The curvature of the energy in N for hard-core bosons on two tetrahedra that share an edge

The bonds ⟨ij⟩ are 1–2, 1–3, 1–4, 2–3, 2–4, 3–4, 3–5, 3–6, 4–5, 4–6, 5–6. N bosons, at most one to a site, have H = Σ [V nᵢnⱼ − t(bᵢ†bⱼ + bⱼ†bᵢ)]. With E(N) the lowest eigenvalue, is G = E(N + 1) + E(N − 1) − 2E(N) positive?
  (a) N = 3; t = 1; V = 3 on 1–2, 3–4, 5–6 and −1 elsewhere
  (b) N = 3; t = 1; V = −4 on 1–2, 5–6 and 8 elsewhere

Bounds are rounded outwards (lower ones down, upper ones up). Percentages come from the rounded numbers as printed.

(a) Take N = 2. No off-diagonal element is positive, so by Perron–Frobenius some ground state is nonnegative and has every symmetry. Up to the site permutations (1 5 2 6), (1 2) and (3 4), the amplitudes (with their weights) are ψ₁ on 110000 (2), ψ₂ on 101000 (8), ψ₃ on 100010 (4), ψ₄ on 001100 (1). The weight w counts the configurations that share an amplitude. H is symmetric for the squared norm Σ wψ², and ⟨H⟩ = Σ wψ(Hψ)/Σ wψ². On the amplitudes, H acts as
  (Hψ)₁ = 3ψ₁ − 4ψ₂
  (Hψ)₂ = −ψ₁ − 3ψ₂ − 2ψ₃ − ψ₄
  (Hψ)₃ = −4ψ₂ − 2ψ₃
  (Hψ)₄ = −8ψ₂ + 3ψ₄
For any positive ψ, the lowest level is a weighted average of the entry-by-entry ratios Hψ/ψ, as the overlap of ψ with that nonnegative ground state shows. So the least ratio is a lower bound (Barta), while ⟨H⟩ is an upper bound. ψ = (17, 39, 37, 34) gives Hψ = (−105, −242, −230, −210), with ratios of about −6.18, −6.21, −6.22, −6.18. The least gives E(2) ≥ −230/37 ≥ −6.2163, and ⟨H⟩ = (−3570 − 75504 − 34040 − 7140)/(578 + 12168 + 5476 + 1156) ≤ −6.2056.

Take N = 3. The amplitudes (with their weights) are ψ₁ on 111000 (4), ψ₂ on 110010 (4), ψ₃ on 101100 (4), ψ₄ on 101010 (8). Now
  (Hψ)₁ = −2ψ₂ − 2ψ₃
  (Hψ)₂ = −2ψ₁ + 2ψ₂ − 4ψ₄
  (Hψ)₃ = −2ψ₁ − 4ψ₄
  (Hψ)₄ = −2ψ₂ − 2ψ₃ − 5ψ₄
ψ = (7, 11, 14, 22) gives Hψ = (−50, −80, −102, −160), with ratios of about −7.14, −7.27, −7.29, −7.27. The least gives E(3) ≥ −51/7 ≥ −7.2858, and ⟨H⟩ = (−1400 − 3520 − 5712 − 28160)/(196 + 484 + 784 + 3872) = −4849/667 ≤ −7.2698.

Take N = 4. The amplitudes (with their weights) are ψ₁ on 111100 (2), ψ₂ on 111010 (8), ψ₃ on 110011 (1), ψ₄ on 101110 (4). Now
  (Hψ)₁ = 2ψ₁ − 4ψ₂
  (Hψ)₂ = −ψ₁ − 2ψ₂ − ψ₃ − 2ψ₄
  (Hψ)₃ = −8ψ₂ + 6ψ₃
  (Hψ)₄ = −4ψ₂ − 3ψ₄
ψ = (13, 25, 17, 34) gives Hψ = (−74, −148, −98, −202), with ratios of about −5.69, −5.92, −5.76, −5.94. The least gives E(4) ≥ −101/17 ≥ −5.9412, and ⟨H⟩ = (−1924 − 29600 − 1666 − 27472)/(338 + 5000 + 289 + 4624) ≤ −5.9176.

Hence G ≥ −5.9412 − 6.2163 − 2·(−7.2698) = 2.3821 and G ≤ −5.9176 − 6.2056 − 2·(−7.2858) = 2.4484, a range of 2.7% of the uncertified numerical value 2.416. So G > 0, and at any chemical potential μ strictly between −1.0535 and 1.3286, E − μN is lower at N = 3 than at 2 or 4.

(b) Take N = 2. Up to the site permutations (1 5 2 6), (1 2) and (3 4), the amplitudes (with their weights) are ψ₁ on 110000 (2), ψ₂ on 101000 (8), ψ₃ on 100010 (4), ψ₄ on 001100 (1). Now
  (Hψ)₁ = −4ψ₁ − 4ψ₂
  (Hψ)₂ = −ψ₁ + 6ψ₂ − 2ψ₃ − ψ₄
  (Hψ)₃ = −4ψ₂ − 2ψ₃
  (Hψ)₄ = −8ψ₂ + 8ψ₄
ψ = (33, 5, 8, 4) gives Hψ = (−152, −23, −36, −8), with ratios of about −4.61, −4.6, −4.5, −2. The least gives E(2) ≥ −152/33 ≥ −4.6061, and ⟨H⟩ = (−10032 − 920 − 1152 − 32)/(2178 + 200 + 256 + 16) = −6068/1325 ≤ −4.5796.

Take N = 3. The amplitudes (with their weights) are ψ₁ on 111000 (4), ψ₂ on 110010 (4), ψ₃ on 101100 (4), ψ₄ on 101010 (8). Now
  (Hψ)₁ = 11ψ₁ − 2ψ₂ − 2ψ₃
  (Hψ)₂ = −2ψ₁ − 5ψ₂ − 4ψ₄
  (Hψ)₃ = −2ψ₁ + 23ψ₃ − 4ψ₄
  (Hψ)₄ = −2ψ₂ − 2ψ₃ + 13ψ₄
ψ = (5, 36, 1, 4) gives Hψ = (−19, −206, −3, −22), with ratios of about −3.8, −5.72, −3, −5.5. The least gives E(3) ≥ −103/18 ≥ −5.7223, and ⟨H⟩ = (−380 − 29664 − 12 − 704)/(100 + 5184 + 4 + 128) = −3845/677 ≤ −5.6794.

Take N = 4. The amplitudes (with their weights) are ψ₁ on 111100 (2), ψ₂ on 111010 (8), ψ₃ on 110011 (1), ψ₄ on 101110 (4). Now
  (Hψ)₁ = 36ψ₁ − 4ψ₂
  (Hψ)₂ = −ψ₁ + 18ψ₂ − ψ₃ − 2ψ₄
  (Hψ)₃ = −8ψ₂ − 8ψ₃
  (Hψ)₄ = −4ψ₂ + 38ψ₄
ψ = (1, 1, 23, 1) gives Hψ = (32, −8, −192, 34), with ratios of about 32, −8, −8.35, 34. The least gives E(4) ≥ −192/23 ≥ −8.3479, and ⟨H⟩ = (64 − 64 − 4416 + 136)/(2 + 8 + 529 + 4) = −4280/543 ≤ −7.8821.

Hence G ≥ −8.3479 − 4.6061 − 2·(−5.6794) = −1.5952 and G ≤ −7.8821 − 4.5796 − 2·(−5.7223) = −1.0171, a range of 38% of the numerical value −1.523. So G < 0, and N = 3 minimizes E − μN at no chemical potential μ.